Quantum free energy of a curved valley at T = 1/2

With ħ and Boltzmann's constant 1, H = (p_x² + p_y²)/2 + V on the whole plane, and V = x² + (9/2)y² + (1/2)(x² − (1/2)y)². Bound F = −T ln Z, where Z = tr e^(−H/T).

Bounds are rounded outwards (lower ones down, upper ones up), and the gaps between them come from the printed numbers, unless stated otherwise.

Expanded, V = (1/2)x⁴ − (1/2)x²y + x² + (37/8)y².

Take a Gaussian state centred at 0 with covariances [7/25, 0; 0, 4/25] in position and [1, 0; 0, 11/7] in momentum. By Wick, ⟨x⁴⟩ = 147/625, ⟨x²y⟩ = 0, ⟨x²⟩ = 7/25 and ⟨y²⟩ = 4/25, so ⟨H⟩ = 9/7 + 147/1250 + 7/25 + 37/50 = 10602/4375. The covariances' product has eigenvalues (n + ½)² = 44/175, 7/25, and those Bose occupations give the entropy S = Σ[(n + 1)ln(n + 1) − n ln n] ≈ 0.1434. Any state has ⟨H⟩ − TS ≥ F (Gibbs–Bogoliubov), so F ≤ 2.3517.

Oscillator states |n,m⟩ of frequencies 2 and 3 have ⟨H⟩ = (3/16)n² + (27/16)n + (73/24)m + 227/96, whose lowest values are 2.365, 4.240, 5.406, 6.490, 7.281, 8.448. By Peierls's inequality their Boltzmann factors sum to at most Z, so all those with n, m ≤ 17 together give F ≤ 2.3517.

From below, V = (4/3)x² + (9/2)y² − (1/6)y − 1/18 + P with P = (1/2)(x² − (1/2)y − 1/3)² ≥ 0. Dropping P lowers every level, and leaves a harmonic well with floor −37/648 at (0, 1/54) and ω² = 8/3, 9. The floor plus Σ T ln(2 sinh(ω/2T)), about −0.0571 + 0.7970 + 1.4988, gives F ≥ 2.2387.

Golden–Thompson, tr e^(A+B) ≤ tr e^A e^B, puts F above its classical value: Z ≤ (T/2π) ∫e^(−V/T). The first factor is 0.07958, and interval arithmetic puts the integral at most 0.65388, so F ≥ 1.4779.

Jensen's inequality for paths about their centroid (Feynman–Hibbs) smears V with variance 1/(12T) = 1/6 into (1/2)x⁴ − (1/2)x²y + (3/2)x² + (37/8)y² − (1/12)y + 47/48. The same formula then bounds Z from below, with an integral of at least 0.07933, so F ≤ 2.5326.

Another split, picked for its gap in a larger basis, is V = 3x² + (9/2)y² − y − 2 + P with P = (1/2)(x² − (1/2)y − 2)². Now keep P, and let Π project on the harmonic well's states of few quanta. The levels of ΠHΠ bound F from above. Replacing P by the smaller PΠ(ΠPΠ)⁻¹ΠP (Bazley–Fox) bounds it from below, and changes only finitely many harmonic levels, so the rest sum exactly. Gaps are relative to the estimated mean energy above V's minimum, Δ ≈ 2.41.
quanta | states | F ≥ | F ≤ | gap/Δ | time
1 | 3 | 2.333 | 2.388 | 2.3% | <0.01 s
2 | 6 | 2.3442 | 2.3466 | 0.10% | <0.01 s
4 | 15 | 2.34453 | 2.34483 | 0.012% | <0.01 s
6 | 28 | 2.344561 | 2.344572 | 0.00046% | <0.01 s
8 | 45 | 2.3445620 | 2.3445637 | 7.1×10⁻⁵% | <0.01 s
12 | 91 | 2.3445621 | 2.3445622 | 4.1×10⁻⁶% | 0.02 s
With 15 states the first levels lie in [2.3578, 2.3581], [4.216, 4.222], [5.3929, 5.3936], [6.38, 6.41], [7.247, 7.253], [8.428, 8.430]. With the first split, 45 states would leave an unrounded gap of 0.00075% of Δ.

These are the bounds on F over a range of temperatures, with each simple method's parameters chosen anew.
T | harmonic: F ≥ | classical: F ≥ | 91 states | Gaussian: F ≤ | Peierls: F ≤ | Hibbs: F ≤
1 | 1.991 | 1.632 | [2.147, 2.148] | 2.163 | 2.159 | 2.180
1/2 | 2.238 | 1.477 | [2.344, 2.345] | 2.352 | 2.352 | 2.533
1/4 | 2.259 | 1.074 | [2.357, 2.358] | 2.365 | 2.364 | 3.190
1/8 | 2.259 | 0.706 | [2.357, 2.358] | 2.365 | 2.363 | 5.182